Local energies of the spin-(½, 1) Heisenberg chain with rhombic anisotropy and a field along z

Each cell n ∈ ℤ has spins aₙ and bₙ of lengths ½ and 1 (ħ = 1), and

H = Σₙ [aₙ·bₙ + bₙ·aₙ₊₁ − 0.25 [(bˣₙ)² − (bʸₙ)²] − 0.75 (aᶻₙ + bᶻₙ)].

Bound the ground-state energy per cell, e, by Barta's inequality with Jastrow functions.

Bounds are rounded outwards (lower ones down, upper ones and ⟨H⟩ up). Gaps come from the printed bounds.

Turning every aₙ by π about z leaves no positive off-diagonal element. The ground state is then nonnegative, so for any ψ > 0, e is an average of the local energy Hψ/ψ per cell over configurations, and at least its minimum. For spins of length s and z component m, put ψ = φ Π √binomial(2s, s + m). A step from m to m ± 1 then contributes s ∓ m in place of a square root. A pattern lists the sites in the order a₁, b₁, a₂, … and repeats. In patterns, +, 0 and − are m = 1, 0 and −1.

For φ = 1 the local energy is −0.375 on ↑+, −1.375 on ↑0, −2.875 on ↑−, −3.625 on ↓+ and −2.125 on ↑0↑−, and a search of all patterns finds nothing lower than −3.625.

For φ = Πₙ u^(aᶻₙ) v^(bᶻₙ) w^((bᶻₙ)²), lowering aᶻₙ and raising bᶻₙ multiplies φ by u⁻¹ v w^(2bᶻₙ + 1); lowering bᶻₙ and raising aᶻₙ₊₁, by u v⁻¹ w^(−2bᶻₙ + 1); lowering bᶻₙ twice, by v⁻² (with the values before the move).

pattern | local energy | at u = 7/3, v = 2, w = 7/3
↑+ | −0.125 − 0.25v⁻² | −0.1875
↑0 | −0.375 − u⁻¹vw | −2.3750
↑− | −0.625 − 2u⁻¹vw⁻¹ − 0.25v² | −2.3597
↓+ | −1.375 − 0.25v⁻² − 2uv⁻¹w⁻¹ | −2.4375
↓0 | 0.375 − uv⁻¹w | −2.3472
↓+↓0 | −0.5 − 0.125v⁻² − uv⁻¹w⁻¹ − 0.5uv⁻¹w | −2.3924

Each piece of the local energy depends on at most two consecutive spins, so a configuration is a path through overlapping words, and the lowest is a cycle. The table shows a few, including the lowest from a search of them all, the pattern ↓+, so e ≥ −2.4375.

For φ = Πₙ u^(aᶻₙ) v^(bᶻₙ) w^(2 (aᶻₙbᶻₙ + bᶻₙaᶻₙ₊₁)) t^((bᶻₙ)²), lowering aᶻₙ and raising bᶻₙ multiplies φ by u⁻¹ v w^(−2bᶻₙ₋₁ − 2bᶻₙ + 2aᶻₙ₊₁ − 1) t^(2bᶻₙ + 1); lowering bᶻₙ and raising aᶻₙ₊₁, by u v⁻¹ w^(−2aᶻₙ + 2bᶻₙ + 2bᶻₙ₊₁ − 1) t^(−2bᶻₙ + 1); lowering bᶻₙ twice, by v⁻² w^(−4aᶻₙ − 4aᶻₙ₊₁).

pattern | local energy | at u = 7/5, v = 7/4, w = 4/5, t = 6/5
↑+ | −0.125 − 0.25v⁻²w⁻⁴ | −0.3243
↑0 | −0.375 − u⁻¹vt | −1.8750
↑− | −0.625 − 2u⁻¹vw⁴t⁻¹ − 0.25v²w⁴ | −1.7919
↓+ | −1.375 − 0.25v⁻²w⁴ − 2uv⁻¹w⁴t⁻¹ | −1.9546
↑+↓− | −0.5(u⁻¹vw⁻²t⁻¹ + uv⁻¹w⁻²t⁻¹) − 0.125(v⁻² + v²) | −1.7583
↑0↓0 | −0.5(u⁻¹vw⁻²t + uv⁻¹w⁻²t) | −1.9219
↑+↓+↑0↓0 | −0.375 − 0.25(u⁻¹vw⁻⁴t + uv⁻¹w⁻²t) − 0.125v⁻² − 0.5uv⁻¹w²t⁻¹ | −1.9197

With words of four spins, the search finds no cycle below the pattern ↓+, so e ≥ −1.9546.

A matrix-product state of bond dimension 32 gives e ≤ −1.8460. Each row below optimizes one factor for every product of z components of its type. Distances count places in the order above. The factors printed above were simplified, so a row of the same type can do better. A gap is the distance to −1.8460 as a fraction of |e| ≈ 1.8460.

products | factors | e ≥ | gap | some lowest patterns | ⟨H⟩ in ψ | time
one site | 3 | −2.415 | 31% | ↑0, ↑−, ↓+ | −0.712 | 0.01 s
pairs, distance ≤ 1 | 5 | −1.921 | 4.1% | ↑0, ↑−, ↓+ | −1.618 | 0.02 s
pairs, distance ≤ 2 | 7 | −1.917 | 3.8% | ↑0, ↓+, ↑+↓0 | −1.643 | 0.02 s
pairs, distance ≤ 3 | 9 | −1.901 | 3.0% | ↑0, ↓+, ↑+↑0↓0 | −1.635 | 0.06 s
pairs, distance ≤ 4 | 11 | −1.900 | 2.9% | ↑0, ↓+, ↑+↑0↓0 | −1.635 | 0.2 s
degree ≤ 4, distance ≤ 1 | 7 | −1.921 | 4.1% | ↑0, ↑−, ↓+ | −1.618 | 0.02 s
degree ≤ 4, distance ≤ 2 | 17 | −1.904 | 3.1% | ↑0, ↓+, ↓− | −1.726 | 0.1 s

So local energies and that state give −1.900 ≤ e ≤ −1.8460. The lower bound comes from the optimized factors of the row “pairs, distance ≤ 4”, by a separate certificate that is not printed. For comparison, locally translation-invariant density matrices on six spins give e ≥ −1.8559 (0.3 s), a gap of 0.0099, which is 5.5 times narrower than the 0.0540 of local energies. Altogether, with those density matrices, −1.8559 ≤ e ≤ −1.8460.